A particle in a polyiamond of 43 triangles

·· ·· ·· ·· ·· ▲A ·· ·· ·· ··
·· ▼B ▲C ▼D ▲E ▼F ▲G ▼H ▲I ··
▼J ▲K ▼L ▲M ▼N ▲O ▼P ▲Q ▼R ··
▲S ▼T ▲U ▼V ▲W ▼X ▲Y ▼Z ▲a ▼b
▼c ▲d ▼e ▲f ▼g ▲h ▼i ▲j ▼k ▲l
·· ·· ▲m ▼n ▲o ▼p ▲q ·· ·· ··

These equilateral triangles of side 1 are joined along their common edges. Bound the lowest eigenvalue λ₁ of the continuum −∇² with hard walls. Where is the particle?

Bounds are rounded outwards (lower ones down, upper ones up), and the tabulated levels μ are rounded down. Gaps come from the printed bounds.

The area is 43√3/4, so Faber–Krahn gives λ₁ ≥ 0.9757. Along the three lattice directions, chord lengths ℓ are at most (5, 5, 5) in M, P, Q, V, W, Z, g and h; (5, 5, 4) in F, G, L, N, O, U, X, Y, e, f and i; (5, 4, 4) in C, E, K and T. Each chord costs at least π²/ℓ², |∇ψ|² is 2/3 of the three squared derivatives' sum, and no triangle, listed or not, has a smaller Σ1/ℓ² than the first, so λ₁ ≥ (2π²/3)(1/25 + 1/25 + 1/25) ≥ 0.7895.

Crouzeix–Raviart functions are linear on each triangle and match only at edge midpoints. Their lowest level μ obeys μu = 16u − 4s, where s sums u over the other edges of an edge's two triangles. By Collatz–Wielandt, the largest s/u for any positive u on the 53 inner edges bounds μ from below:

edge | u | s | s/u ≤
AF | 21 | 41 + 37 = 78 | 3.715
BC | 18 | 25 + 41 = 66 | 3.667
CD | 25 | 18 + 41 + 34 = 93 | 3.720
CL | 41 | 18 + 25 + 45 + 65 = 153 | 3.732
DE | 34 | 25 + 41 + 61 = 127 | 3.736
EF | 41 | 21 + 34 + 61 + 37 = 153 | 3.732
EN | 61 | 34 + 41 + 76 + 78 = 229 | 3.755
FG | 37 | 21 + 41 + 26 + 50 = 138 | 3.730
GH | 26 | 37 + 50 + 10 = 97 | 3.731
GP | 50 | 37 + 26 + 71 + 54 = 188 | 3.760
HI | 10 | 26 + 11 = 37 | 3.700
IR | 11 | 10 + 31 = 41 | 3.728
JK | 23 | 45 + 40 = 85 | 3.696
KL | 45 | 41 + 23 + 40 + 65 = 169 | 3.756
KT | 40 | 23 + 45 + 28 + 53 = 149 | 3.725
LM | 65 | 41 + 45 + 76 + 81 = 243 | 3.739
MN | 76 | 61 + 65 + 81 + 78 = 285 | 3.750
MV | 81 | 65 + 76 + 74 + 87 = 302 | 3.729
NO | 78 | 61 + 76 + 71 + 85 = 293 | 3.757
OP | 71 | 50 + 78 + 85 + 54 = 267 | 3.761
OX | 85 | 78 + 71 + 89 + 80 = 318 | 3.742
PQ | 54 | 50 + 71 + 31 + 51 = 203 | 3.760
QR | 31 | 11 + 54 + 51 = 116 | 3.742
QZ | 51 | 54 + 31 + 63 + 42 = 190 | 3.726
ST | 28 | 40 + 11 + 53 = 104 | 3.715
Sc | 11 | 28 + 12 = 40 | 3.637
TU | 53 | 40 + 28 + 74 + 57 = 199 | 3.755
UV | 74 | 81 + 53 + 57 + 87 = 278 | 3.757
Ue | 57 | 53 + 74 + 33 + 53 = 213 | 3.737
VW | 87 | 81 + 74 + 89 + 82 = 326 | 3.748
WX | 89 | 85 + 87 + 82 + 80 = 334 | 3.753
Wg | 82 | 87 + 89 + 65 + 66 = 307 | 3.744
XY | 80 | 85 + 89 + 63 + 63 = 300 | 3.750
YZ | 63 | 51 + 80 + 63 + 42 = 236 | 3.747
Yi | 63 | 80 + 63 + 56 + 37 = 236 | 3.747
Za | 42 | 51 + 63 + 18 + 25 = 157 | 3.739
ab | 18 | 42 + 25 = 67 | 3.723
ak | 25 | 42 + 18 + 20 + 12 = 92 | 3.680
cd | 12 | 11 + 33 = 44 | 3.667
de | 33 | 57 + 12 + 53 = 122 | 3.697
ef | 53 | 57 + 33 + 65 + 43 = 198 | 3.736
fg | 65 | 82 + 53 + 43 + 66 = 244 | 3.754
fn | 43 | 53 + 65 + 18 + 23 = 159 | 3.698
gh | 66 | 82 + 65 + 56 + 44 = 247 | 3.743
hi | 56 | 63 + 66 + 44 + 37 = 210 | 3.750
hp | 44 | 66 + 56 + 23 + 18 = 163 | 3.705
ij | 37 | 63 + 56 + 20 = 139 | 3.757
jk | 20 | 25 + 37 + 12 = 74 | 3.700
kl | 12 | 25 + 20 = 45 | 3.750
mn | 18 | 43 + 23 = 66 | 3.667
no | 23 | 43 + 18 + 23 = 84 | 3.653
op | 23 | 44 + 23 + 18 = 85 | 3.696
pq | 18 | 44 + 23 = 67 | 3.723

So μ ≥ 16 − 4×267/71 = 68/71, from OP. Liu's bound 1/λ₁ ≤ 1/μ + (0.1893h)² allows for what such functions miss on triangles of side h. With h = 1 it gives λ₁ ≥ 0.9259. From above, take a continuous piecewise linear ψ with these values on the lattice with h = 1/2, where dots lie on the wall:

                         ·
                       ·   ·
     ·   ·   ·   ·   ·   3   ·   ·   ·
       ·   2   5   7   8   7   5   3   ·
 ·   ·   ·   7  11  13  13  11   7   3   ·
   ·   3   8  13  17  18  16  12   5   ·
     ·   7  13  18  20  19  16   9   ·   ·   ·
   ·   5  11  16  19  20  17  13   6   2   ·
 ·   3   7  12  16  17  16  13   8   4   ·
   ·   3   6   9  13  13  10   6   4   1   ·
     ·   ·   ·   6   8   7   ·   ·   ·   ·   ·
           ·   2   4   4   2   ·
         ·   ·   ·   ·   ·   ·   ·

With Σψ² = 7560 and Σψψ′ = 20906 over neighbouring pairs, λ₁ ≤ 32(22680 − 20906)/(22680 + 20906) ≤ 1.303. On finer meshes, the same two methods give:

h | edges | μ | lower | upper | gap/upper | time
1/2 | 235 | 1.131 | 1.119 | 1.291 | 13% | 20 ms
1/4 | 986 | 1.1724 | 1.169 | 1.234 | 5.3% | 30 ms
1/8 | 4036 | 1.189 | 1.188 | 1.214 | 2.1% | 80 ms
1/16 | 16328 | 1.196 | 1.195 | 1.207 | 0.99% | 1.3 s (also bounding λ₂ to λ₅)

Given λ₂ ≥ 2.84 from the last mesh, Lehmann–Goerisch with 3685 quartic functions narrows this to 1.201010 ≤ λ₁ ≤ 1.201051.

From the largest down, the probabilities in the best trial state, and in brackets those of the Crouzeix–Raviart eigenvector at h = 1 (both uncertified), are W 9.1% (8.3%), X 9.1% (8.2%), V 8.1% (7.3%), O 8.0% (7.1%), M 6.7% (6.1%), N 6.6% (5.9%), g 5.6% (5.6%), Y 5.6% (5.4%), U 4.4% (4.2%), P 4.3% (4.1%), h 2.9% (3.4%), i 2.8% (3.1%) and the other 31 together 26.8% (31.3%).